A few dressed operators in place of all of T1 and T2: 8 electrons in 6 orbitals of NF at 2.40 Å

NF, with its nuclei 2.40 Å apart along z. We keep 8 electrons in 6 localized RHF/cc-pVTZ orbitals, and freeze the other 8. Filled in the mean field: 1 = px(N), 2 = px(F), 3 = py(F), 4 = σ(N–F). Empty: 5 = σ*(N–F), 6 = py(N).

H = Σ h_pq E_pq + ½ Σ (pq|rs)(E_pq E_rs − δ_qr E_ps), where E_pq = a_p†a_q + b_p†b_q, and a and b annihilate up and down electrons. Our bounds are for this finite model, defined by these rounded integrals, with h_pq = h_qp, (pq|rs) = (qp|rs) = (rs|pq) and all others zero. All energies are in millihartree.
h11 = −2841, h22 = −4663, h33 = −4655, h44 = −4155, h55 = −3436, h66 = −2848, h12 = 7, h36 = 86, h45 = 775
(11|11) = 727, (11|22) = 213, (11|33) = 213, (11|44) = 328, (11|55) = 546, (11|66) = 655, (22|22) = 892, (22|33) = 802, (22|44) = 626, (22|55) = 396, (22|66) = 214, (33|33) = 887, (33|44) = 625, (33|55) = 396, (33|66) = 215, (44|44) = 591, (44|55) = 461, (44|66) = 329, (55|55) = 570, (55|66) = 546, (66|66) = 727
(14|14) = 9, (15|15) = 28, (16|16) = 37, (23|23) = 44, (24|24) = 31, (25|25) = 13, (34|34) = 31, (35|35) = 13, (36|36) = 2, (45|45) = 208, (46|46) = 9, (56|56) = 28
(11|12) = −3, (11|36) = 15, (11|45) = 177, (22|12) = −4, (22|36) = −28, (22|45) = −252, (33|12) = −3, (33|36) = −32, (33|45) = −251, (44|12) = −2, (44|36) = −15, (44|45) = −146, (55|12) = −2, (55|36) = 3, (55|45) = 66, (66|12) = −2, (66|36) = 17, (66|45) = 176
(12|45) = 1, (13|16) = 1, (14|15) = 15, (14|24) = 1, (15|24) = 1, (23|26) = −2, (24|25) = −20, (34|35) = −20, (34|56) = 2, (35|46) = 1, (36|45) = 18, (46|56) = 15

Can we bound the energy E of the lowest singlet to within 0.07 with a few well-chosen sums of cubic operators? The variational 2-RDM (two-electron reduced density matrix) lower bound, or bootstrap, is a semidefinite program. Its unknowns are the one- and two-body moments (expectation values), and it minimizes ⟨H⟩ under conditions that the true state meets. The moments that it finds, the minimizer, need not be those of any state. They can be taken real, and averaged over spin rotations and the changes of orbitals' signs that leave H unchanged. We start with the sum rules ⟨N⟩ = 8, ⟨E_pq N⟩ = 8⟨E_pq⟩ and ⟨S²⟩ = 0, and with ⟨O†O⟩ ≥ 0 for every O that removes two electrons (the P condition), adds two (Q) or moves one (G). The three-index conditions T1 and T2 are large, so we impose them only on a few chosen operators, such as eigenvectors of their matrices at the current minimizer. Each can give a separate inequality, or a row of a small matrix, which covers their combinations too. At each step we try further conditions, shortlist them by their results, and from that list keep the cheapest that meets the target, or else the cheapest that gains at least nine tenths as much as the best.

For orbital 1, say, α1 = a1†a1, β1 = b1†b1, α1′ = 1 − α1, n1 = E11, m1 = 2 − n1, q1 = n1 − 1, S1 is its spin, and z1, s1 and d1 project on zero, single and double occupation. A configuration lists the number of electrons in each orbital. The upper bound comes from a trial state, here the lowest singlet eigenvector, at −18682.774. Its main configurations, with their weights rounded down, are 022202 36.2%, 222200 33.5%, 022022 9.9%, 222020 9.0%, 022112 4.4%, 222110 3.9%. Numbers are computed in floating point unless they are called proved. Proved bounds are rounded outwards. Unproved energies and gains can be off by 1 in their last digit, as we round them so that they add up. Working uses the printed numbers, an expectation value given without working uses the unrounded moments, and a 0 may be a small number rounded.

Step 1. P, Q and G give −18683.674, which leaves a gap of 0.900. We show a few of the moments, rounded, in units of 10⁻⁴. We mostly pick ones that differ a lot from the trial state's, or that a test below depends on.
moment | meaning | trial state | minimizer
q6 | excess electrons in py(N) | 525 | 1206
s6 | py(N) singly occupied | 124 | 660
z4 | σ(N–F) empty | 1911 | 1653
m4n5 | holes in σ(N–F) times electrons in σ*(N–F) | 8565 | 8726
S4·S6 | spin correlation of σ(N–F) and py(N) | 1 | −353
E54 | an electron from σ(N–F) to σ*(N–F) | 1453 | 1155
E56² | a pair from py(N) to σ*(N–F) | −78 | −2087
Against the trial state, the minimizer changes the terms of H that move no electrons by −6.34. Among the others, it saves most on moving a pair from py(N) to σ*(N–F) (−5.63), then an electron from σ(N–F) to σ*(N–F) (−3.72).

Erdahl's T1 condition is ⟨O†O + OO†⟩ ≥ 0 for any sum O of products of three annihilators. The three-body terms cancel. T2 is like T1, but for products of a creator followed by two annihilators.
We count one eigenvector for each spin multiplet, and mark the quartets with a star. T1's lowest eigenvalues are −355, −239, −214, −175, −106, −104, −66, −24. T2's lowest eigenvalues are −595, −405, −397, −361, −359*, −356, −355, −312, −284*, −278*. The lowest eigenvector of T2 begins 0.45 a5†b6a6 + 0.33 a6†a6b5 + 0.32 b6†b6b5 + 0.31 a5†b5a5 + 0.31 a5†b1a1. These terms carry 61% of its weight, and on their own give ⟨O†O + OO†⟩ = 1394, so the small terms are what makes it negative.

To find the numbered tests, we scan thousands of simple three-index inequalities at the minimizer, and pick a few that it breaks, favouring short ones with a large estimated gain.

(1) This tests a diagonal element of T1 on σ(N–F) and σ*(N–F), with u = a4b4a5, writing (u,v) for ⟨u†v + vu†⟩.
(u,u) = ⟨α4β4α5 + α4′β4′α5′⟩ = ⟨½ n5 + z4 − ½ m4n5⟩ = ½(5106) + 1653 − ½(8726) = −157, which is impossible. The trial state gives 49. Mixing in 157/206 ≈ 76% of the trial state would repair it, so alone it can close at most that much of the gap.

T2′ extends T2 by letting each of its two squares add its own single annihilators, on any of the same orbitals, to O. Braces limit O to some orbitals. Eigenvectors halfway to the trial state are taken at the mean of its moments and the minimizer's. Hastings's perturbative operators are [T, a_p] for empty p and [T†, a_p] for filled p, where T = ½ Σ (pi|qj) E_pi E_qj/(ε_i + ε_j − ε_p − ε_q), over filled i, j and empty p, q, has the double excitations of first-order perturbation theory, and ε is the diagonal of the Fock matrix.
A condition's cost is its number of Lagrange multipliers: one for an equation or inequality, and r(r + 1)/2 for each spin block with r rows, which makes 2034 for P, Q and G. Its gain is the rise in the bound when we add it and solve again.
condition | cost | gain
lowest T1 eigenvector | 1 | 0.157
(1) alone | 1 | 0.142
T1 on {4,5} | 3 | 0.147
8 lowest T1 eigenvectors as separate inequalities | 8 | 0.204
8 lowest T2 eigenvectors as separate inequalities | 8 | 0.176
8 lowest T2 eigenvectors halfway to the trial state as one matrix | 24 | 0.378
7 lowest T1 eigenvectors halfway to the trial state as one matrix | 28 | 0.371
8 lowest T2 eigenvectors as one matrix | 29 | 0.177
8 lowest T1 eigenvectors as one matrix | 36 | 0.211
16 lowest T2 eigenvectors as one matrix | 81 | 0.282
T2′ on the commutators [H, a_p] | 171 | 0.000
T2′ on the perturbative operators | 171 | 0.000
We keep the 8 lowest T2 eigenvectors halfway to the trial state as one matrix, and the gap falls to 0.522.

Step 2.
moment | meaning | trial state | minimizer
q1 | excess electrons in px(N) | −340 | −7
s6 | py(N) singly occupied | 124 | 519
z4 | σ(N–F) empty | 1911 | 1758
E51² | a pair from px(N) to σ*(N–F) | −83 | −1675
E64² | a pair from σ(N–F) to py(N) | −25 | −945

T1's lowest eigenvalues are −220, −173, −160, −122, −103, −73, −49, −26, −25. T2's lowest eigenvalues are −372, −338, −329, −270, −228*, −199, −195, −183*, −179*, −154. The lowest eigenvector of T2 begins 0.47 a5†b1a1 + 0.36 a5†b5a5 − 0.33 a1†b5a1 − 0.31 b1†b5b1 + 0.31 a5†b6a6. These terms carry 65% of its weight, and on their own give ⟨O†O + OO†⟩ = 1205.

(2) This tests the amplitude for moving a pair from σ(N–F) to py(N) with the T1 operators u = a4b4a5 and v = a5a6b6.
(u,u) = ⟨α4β4α5 + α4′β4′α5′⟩ = ⟨½ n5 + z4 − ½ m4n5⟩ = ½(5023) + 1758 − ½(8633) = −47, which is already impossible
(v,v) = ⟨α5α6β6 + α5′α6′β6′⟩ = ⟨½ − ½ q6 − ½ s6 + ½ n5q6⟩ = 5000 − ½(197) − ½(519) + ½(−711) = 4286.5
(u,v) = ⟨a6†b6†b4a4⟩ = ⟨½ E64²⟩ = ½(−945) = −472.5
For O = 13u + v, (O,O) = 169(−47) + 4286.5 + 26(−472.5) = −15941.5, which is impossible. The trial state gives 12736. So alone it can close at most 15941.5/28677.5 ≈ 56% of the gap.

Three sets in braces give the orbitals for each of O's three factors.
To search for good orbitals for a type of condition, we estimate the gains of many choices, solve with up to three of the most promising, and list the best. Other candidates may just take the orbitals of a numbered test. In all we solve with 11 conditions, and list 10.
condition | cost | gain
lowest T1 eigenvector | 1 | 0.043
(2) alone | 1 | 0.045
8 lowest T1 eigenvectors as separate inequalities | 8 | 0.072
8 lowest T2 eigenvectors as separate inequalities | 8 | 0.078
8 lowest T2 eigenvectors as one matrix | 24 | 0.079
8 lowest T1 eigenvectors as one matrix | 36 | 0.093
9 lowest T1 eigenvectors as one matrix | 45 | 0.109
T2 on {4,5}†{1}{3,6} | 46 | 0.065
16 lowest T2 eigenvectors as one matrix | 76 | 0.106
8 lowest T2 eigenvectors in one matrix with those kept | 88 | 0.210
We keep the 8 lowest T2 eigenvectors in one matrix with those kept, and the gap falls to 0.312.

Step 3.
moment | meaning | trial state | minimizer
d5 | σ*(N–F) doubly occupied | 1959 | 2029
S1·S4 | spin correlation of px(N) and σ(N–F) | 1 | −100
S2·S6 | spin correlation of px(F) and py(N) | 0 | −99
E54 | an electron from σ(N–F) to σ*(N–F) | 1453 | 1405
E54n5 | an electron from σ(N–F) to σ*(N–F), times electrons in σ*(N–F) | −1830 | −1707

T1's lowest eigenvalues are −103, −44, −43, −21, −19, −4.7, −2.0. T2's lowest eigenvalues are −155, −121*, −85, −80, −80, −80, −70*, −70, −66, −59*. The lowest eigenvector of T2 begins 0.47 a1†a5b4 − 0.45 a1†b1a1 − 0.30 a5†a5b1 − 0.27 b4†b4b1 − 0.25 a1†b5a4. These terms carry 65% of its weight, and on their own give ⟨O†O + OO†⟩ = 681.

(3) This tests the amplitude for moving an electron from σ(N–F) to σ*(N–F) with the T2 operators u = b5†a4a5 and v = b4†a4a5.
(u,u) = ⟨α4α5β5′ + α4′α5′β5⟩ = ⟨½ n5 − d5 + ⅔ S4·S5⟩ = ½(4941) − 2029 + ⅔(−686) ≈ −15.8, which is already impossible
(v,v) = ⟨α4β4′α5 + α4′β4α5′⟩ = ⟨½ m4 − z4 + ⅔ S4·S5⟩ = ½(4738) − 1851 + ⅔(−686) ≈ 61
(u,v) = ⟨b5†b4α4′ − b5†b4α5⟩ = ⟨−½ E54n5 + ½ E54m4⟩ = −½(−1707) + ½(−1771) = −32
For O = 3u + v, (O,O) = 9(−15.8) + 61 + 6(−32) ≈ −273, which is impossible. The trial state gives 0.5.

condition | cost | gain
lowest T1 eigenvector | 1 | 0.013
lowest T2 eigenvector | 1 | 0.019
(3) with any coefficients | 3 | 0.009
7 lowest T1 eigenvectors as separate inequalities | 7 | 0.052
8 lowest T2 eigenvectors as separate inequalities | 8 | 0.058
8 lowest T2 eigenvectors as one matrix | 24 | 0.063
7 lowest T1 eigenvectors as one matrix | 28 | 0.057
T1 on {6}{1,4,5}{1,2,4,5} | 141 | 0.021
T2′ on the perturbative operators | 171 | 0.000
8 lowest T2 eigenvectors in one matrix with those kept | 192 | 0.102
We keep the 8 lowest T2 eigenvectors in one matrix with those kept, and the gap falls to 0.210.

Step 4. The unit is now 10⁻⁵.
moment | meaning | trial state | minimizer
s6 | py(N) singly occupied | 1242 | 3491
S2·S6 | spin correlation of px(F) and py(N) | 0 | −632
S4·S6 | spin correlation of σ(N–F) and py(N) | 9 | −677
E54 | an electron from σ(N–F) to σ*(N–F) | 14528 | 14446
E63E54 | electrons from py(F) to py(N) and from σ(N–F) to σ*(N–F) | −6722 | −7765
Against the trial state, the minimizer changes the terms of H that move no electrons by −0.705. Among the others, it saves most on moving an electron from σ(N–F) to σ*(N–F) (−2.445).

T1's lowest eigenvalues are −279, −173, −157, −126, −93. T2's lowest eigenvalues are −570, −558*, −527, −381, −373, −365*, −318, −230, −229*, −218. The lowest eigenvector of T2 begins 0.50 a1†a4b1 + 0.32 a1†a5b1 − 0.31 a2†a5b2 + 0.29 b1†b4b1 − 0.21 a1†b4a1. These terms carry 58% of its weight, and on their own give ⟨O†O + OO†⟩ = 823.

condition | cost | gain
5 lowest T1 eigenvectors as separate inequalities | 5 | 0.022
8 lowest T2 eigenvectors as separate inequalities | 8 | 0.023
5 lowest T1 eigenvectors as one matrix | 15 | 0.029
5 lowest T1 eigenvectors halfway to the trial state as one matrix | 15 | 0.028
8 lowest T2 eigenvectors as one matrix | 24 | 0.064
8 lowest T2 eigenvectors halfway to the trial state as one matrix | 24 | 0.075
8 lowest T2 eigenvectors in one matrix with those kept | 336 | 0.085
We keep the 8 lowest T2 eigenvectors in one matrix with those kept, and the gap falls to 0.125.

Step 5.
moment | meaning | trial state | minimizer
q1m4 | excess electrons in px(N) times holes in σ(N–F) | −1845 | −6545
q1n5 | excess electrons in px(N) times electrons in σ*(N–F) | −2306 | −7370
E51² | a pair from px(N) to σ*(N–F) | −828 | −2607
E12n1 | an electron from px(F) to px(N), times electrons in px(N) | 10 | 620
E62E16 | electrons from px(F) to py(N) and from py(N) to px(N) | −6029 | −6707

T1's lowest eigenvalues are −45, −43, −43. T2's lowest eigenvalues are −405, −387, −356*, −294, −293, −292*, −255, −247, −159, −148. The lowest eigenvector of T2 begins 0.40 b2†b5b3 + 0.35 a2†b5a3 + 0.33 a3†b5a2 + 0.31 b3†b5b2 − 0.28 a6†b5a1. These terms carry 57% of its weight, and on their own give ⟨O†O + OO†⟩ = 4169.

(4) This tests the amplitude for moving an electron from px(F) to px(N) with the T2 operators u = b2†a1a2, v = b1†a1a2 and w = b6†a2a6.
(u,u) = ⟨α1α2β2′ + α1′α2′β2⟩ = ⟨½ m2 − z2 + ⅔ S1·S2⟩ = ½(1725) − 5 + ⅔(−1026) = 173.5
(v,v) = ⟨α1β1′α2 + α1′β1α2′⟩ = ⟨½ s1 + ⅔ S1·S2⟩ = ½(2280) + ⅔(−1026) = 456
(w,w) = ⟨α2α6β6′ + α2′α6′β6⟩ = ⟨½ s6 + ⅔ S2·S6⟩ = ½(2235) + ⅔(−260) ≈ 944
(u,v) = ⟨−b1†b2α1 + b1†b2α2′⟩ = ⟨−½ E12n1 + ½ E12m2⟩ = −½(620) + ½(−13) = −316.5
(u,w) = ⟨a1†b6†b2a6⟩ = ⟨⅙ E12 + ⅙ E12q6 + ⅓ E62E16⟩ = ⅙(6298) + ⅙(5925) + ⅓(−6707) = −198.5
(v,w) = ⟨a1†b6†b1a6⟩ = ⟨−⅔ S1·S6⟩ = −⅔(−171) = 114
For O = 9u + 5v + w, (O,O) = 81(173.5) + 25(456) + 944 + 90(−316.5) + 18(−198.5) + 10(114) = −4520.5, which is impossible. The trial state gives 662.

condition | cost | gain
lowest T1 eigenvector | 1 | 0.000
lowest T2 eigenvector | 1 | 0.005
3 lowest T1 eigenvectors as separate inequalities | 3 | 0.000
3 lowest T1 eigenvectors as one matrix | 6 | 0.000
(4) with any coefficients | 6 | 0.001
8 lowest T2 eigenvectors as separate inequalities | 8 | 0.012
8 lowest T2 eigenvectors as one matrix | 24 | 0.013
8 lowest T2 eigenvectors in one matrix with those kept | 520 | 0.037
We keep the 8 lowest T2 eigenvectors in one matrix with those kept, and the gap falls to 0.088.

Step 6.
moment | meaning | trial state | minimizer
d5 | σ*(N–F) doubly occupied | 19594 | 19897
q1 | excess electrons in px(N) | −3402 | −6669
q6 | excess electrons in py(N) | 5249 | 8129
E54 | an electron from σ(N–F) to σ*(N–F) | 14528 | 14508
E54n5 | an electron from σ(N–F) to σ*(N–F), times electrons in σ*(N–F) | −18302 | −17988

T1's lowest eigenvalues are −123, −47, −47, −42. T2's lowest eigenvalues are −198, −152, −131, −121, −119*, −100, −81, −73*, −65*, −49. The lowest eigenvector of T2 begins 0.58 a1†b1a1 + 0.38 a1†b6a6 − 0.28 a1†a5b4 + 0.22 a1†b5a4 + 0.21 a2†b4a4. These terms carry 65% of its weight, and on their own give ⟨O†O + OO†⟩ = 9831.

(5) This tests the amplitude for moving an electron from σ(N–F) to σ*(N–F) with the T2 operators u = b5†a4a5, v = b4†a4a5 and w = b1†a1a5.
(u,u) = ⟨α4α5β5′ + α4′α5′β5⟩ = ⟨½ n5 − d5 + ⅔ S4·S5⟩ = 5
(v,v) = ⟨α4β4′α5 + α4′β4α5′⟩ = ⟨½ m4 − z4 + ⅔ S4·S5⟩ = 117
(w,w) = ⟨α1β1′α5 + α1′β1α5′⟩ = ⟨½ s1 + ⅔ S1·S5⟩ = 1001
(u,v) = ⟨b5†b4α4′ − b5†b4α5⟩ = ⟨−½ E54n5 + ½ E54m4⟩ = −85
(u,w) = ⟨−a1†b5†b1a4⟩ = ⟨−⅙ E54 − ⅙ E54q1 − ⅓ E14E51⟩ = 51
(v,w) = ⟨−a1†b4†b1a4⟩ = ⟨⅔ S1·S4⟩ = −132
For O = 20u + 11v + w, (O,O) = 400(5) + 121(117) + 1001 + 440(−85) + 40(51) + 22(−132) = −21106, which is impossible. The trial state gives 1555.

condition | cost | gain
(5) alone | 1 | 0.001
4 lowest T1 eigenvectors as separate inequalities | 4 | 0.001
3 lowest T1 eigenvectors halfway to the trial state as one matrix | 6 | 0.001
8 lowest T2 eigenvectors as separate inequalities | 8 | 0.002
4 lowest T1 eigenvectors as one matrix | 10 | 0.001
T2 on {4,5}†{4}{5} | 13 | 0.001
8 lowest T2 eigenvectors as one matrix | 24 | 0.002
16 lowest T2 eigenvectors as one matrix | 81 | 0.005
8 lowest T2 eigenvectors in one matrix with those kept | 744 | 0.005
We keep the 16 lowest T2 eigenvectors as one matrix, and the gap falls to 0.083.

We stop here, at our limit of six steps.

These six additions cost 1241, and fall short of the target. Leaving out each addition in turn would lose 0.000, 0.000, 0.000, 0.000, 0.041 and 0.005. For comparison, P, Q and G would leave 0.196 with all of T1 at a cost of 2695, or 0.024 with all of T2′ at a cost of 30201.

For the conditions that we kept, the Lagrange multipliers write H as a constant plus terms with nonnegative expectation values (a sum-of-squares certificate, too long to print). Rounding them and the trial state, checking in exact arithmetic and rounding the result outwards proves −18682.858 ≤ E ≤ −18682.773.
Evaluating the certificate in the trial state shows where the remaining gap is, rounded so as to add up: 0.037 in Q, 0.023 in G, 0.019 in step 5's addition and 0.004 in step 6's addition. The other conditions have under 0.001 each.